Cutting a C₁₈H₁₀ dication with one pentagon and four hexagons into fragments: lower bounds in the Hubbard model

The neutral parent is C₁₈H₁₀, with the SMILES C1=Cc2cc3cccc4ccc5ccc1c2c5c43. Its 18 carbons, numbered in that order, have one π orbital each, and the 22 bonds are 1–2–…–18, 1–15, 3–16, 5–18, 9–18 and 12–17. The Hamiltonian is H = −Σ tᵢⱼhᵢⱼ + U Σ nᵢ↑nᵢ↓, where hᵢⱼ = Σσ (c†ᵢσ cⱼσ + h.c.) hops along a bond. The hopping tᵢⱼ is 1.1 on 1–2, 0.9 on 1–15 and 2–3, and 1 on the other bonds, with U = 12.

We bound E₀, the lowest energy of this finite lattice model with 16 π electrons, using interacting pieces of at most six atoms.

Bounds are rounded outwards (lower ones down, upper ones up, after a tiny safety margin that can shift even round values). Gaps and percentages come from the printed numbers.

From above, the best determinant found, with Sᶻ = 1, gives −5.916 and a matrix-product state of bond dimension 200 gives E₀ ≤ −8.395, with a hopping energy of −11.9. For a lower bound, put xᵢ = nᵢ − 1 and qᵢ = xᵢ²/2. Since Σxᵢ = −2, the on-site terms equal 12Σqᵢ − 12, and any multiple μ(Σxᵢ + 2) can be subtracted. If H is cut into pieces, E₀ is at least the sum of their lowest eigenvalues, each taken over all electron numbers N and spins S (Anderson's bound).

Start with the bonds. Each term is shared equally among those of the 22 pieces that contain it. Here μ = −5.4, which leaves a constant of −1.2. Like pieces share a row.

piece | how many | N, S | energy ≥
−1.1h₁₂ + 6(q₁ + q₂) + 2.7(x₁ + x₂) | 1 | 1, 1/2 | −0.801
−0.9h₁,₁₅ + 6q₁ + 4q₁₅ + 2.7x₁ + 1.8x₁₅ | 2 | 1, 1/2 | −0.652
−h₃₄ + 4q₃ + 6q₄ + 1.8x₃ + 2.7x₄ | 8 | 1, 1/2 | −0.752
−h₃,₁₆ + 4(q₃ + q₁₆) + 1.8(x₃ + x₁₆) | 7 | 2, 0 | −0.829
−h₆₇ + 6(q₆ + q₇) + 2.7(x₆ + x₇) | 4 | 1, 1/2 | −0.701

So E₀ ≥ −1.2 − 0.801 − 2×0.652 − 8×0.752 − 7×0.829 − 4×0.701 = −17.928. The pieces' ground states disagree: ⟨q₃⟩ is 0.073 in {3, 16} but 0.264 in {2, 3} (the trial state has 0.090). Moving a little of a term to the piece where it contributes the higher energy raises the sum.

The next table tunes the shares, then adds a free-electron piece that spans the whole graph (its minimum is −Σ|one-electron levels|), and then lets overlapping pieces trade terms Sᵢ·Sⱼ, xᵢxⱼ and longer hops that cancel in the sum. Each entry has its own tuned μ.

pieces | how many | atoms in each | equal | tuned | free piece | trades | gap/hopping energy | seconds
bonds | 22 | 2 | −17.44 | −17.25 | −16.68 | −16.68 | 70% | 5.6
stars (an atom and its neighbours) | 18 | 3–4 | −12.19 | −10.98 | −10.98 | −10.97 | 22% | 13
connected triples | 34 | 3 | −13.38 | −12.56 | −12.56 | −12.43 | 34% | 16
pentagons and hexagons | 5 | 5–6 | −10.15 | −10.09 | −10.09 | −10.08 | 14% | 24
connected sets of four | 61 | 4 | −12.76 | −10.75 | −10.75 | −10.61 | 19% | 280
bonds with all their neighbours | 22 | 4–6 | −11.74 | −10.29 | −10.29 | −10.08 | 14% | 120

For the pentagons and hexagons, the three steps remove 3%, 0% and 1% of the equal shares' gap.

Here is a whole certificate on the pentagons and hexagons, with the shares from the column “tuned” rounded. Here μ = −4.2, which leaves a constant of −3.6. A piece's slack is its mean in the trial state less its bound.

piece | copies | N, S | energy ≥ | slack
−1.1h₁₂ − 0.9(h₁,₁₅ + h₂₃) − 0.5(h₃,₁₆ + h₁₅,₁₆) + 12(q₁ + q₂) + 5.6q₃ + 5.4q₁₅ + 3.1q₁₆ + 4.2(x₁ + x₂) + 2x₃ + 1.7x₁₅ + x₁₆ | 1 | 5, 1/2 | −1.058 | 0.230
−(h₃₄ + h₄₅) − 0.5(h₃,₁₆ + h₅,₁₈) − 0.4(h₁₆,₁₇ + h₁₇,₁₈) + 6.4q₃ + 12q₄ + 5.9q₅ + 3.7q₁₆ + 3.3q₁₇ + 3.6q₁₈ + 2.2x₃ + 4.2x₄ + 2x₅ + 1.3x₁₆ + 1.2(x₁₇ + x₁₈) | 1 | 5, 1/2 | −1.223 | 0.434
−(h₅₆ + h₆₇ + h₇₈ + h₈₉) − 0.5(h₅,₁₈ + h₉,₁₈) + 6.1q₅ + 12(q₆ + q₇ + q₈) + 6q₉ + 3.4q₁₈ + 2.2x₅ + 4.2(x₆ + x₇ + x₈) + 2x₉ + 1.1x₁₈ | 1 | 6, 0 | −1.435 | 0.291
−(h₉,₁₀ + h₁₀,₁₁ + h₁₁,₁₂) − 0.5(h₉,₁₈ + h₁₂,₁₇) − 0.6h₁₇,₁₈ + 6(q₉ + q₁₂) + 12(q₁₀ + q₁₁) + 4.3q₁₇ + 5q₁₈ + 2.2x₉ + 4.2(x₁₀ + x₁₁) + 2.1x₁₂ + 1.5x₁₇ + 1.9x₁₈ | 1 | 5, 1/2 | −1.429 | 0.404
−(h₁₂,₁₃ + h₁₃,₁₄ + h₁₄,₁₅) − 0.5(h₁₂,₁₇ + h₁₅,₁₆) − 0.6h₁₆,₁₇ + 6q₁₂ + 12(q₁₃ + q₁₄) + 6.6q₁₅ + 5.2q₁₆ + 4.4q₁₇ + 2.1x₁₂ + 4.2(x₁₃ + x₁₄) + 2.5x₁₅ + 1.9x₁₆ + 1.5x₁₇ | 1 | 6, 0 | −1.391 | 0.382

So E₀ ≥ −3.6 − 1.058 − 1.223 − 1.435 − 1.429 − 1.391 = −10.136. The slacks add up to 1.741, which is this certificate's gap, and 25% of that lies in the piece on {3, 4, 5, 16, 17, 18}. The best entry in the table of all the cuts gives −10.08 ≤ E₀ ≤ −8.395.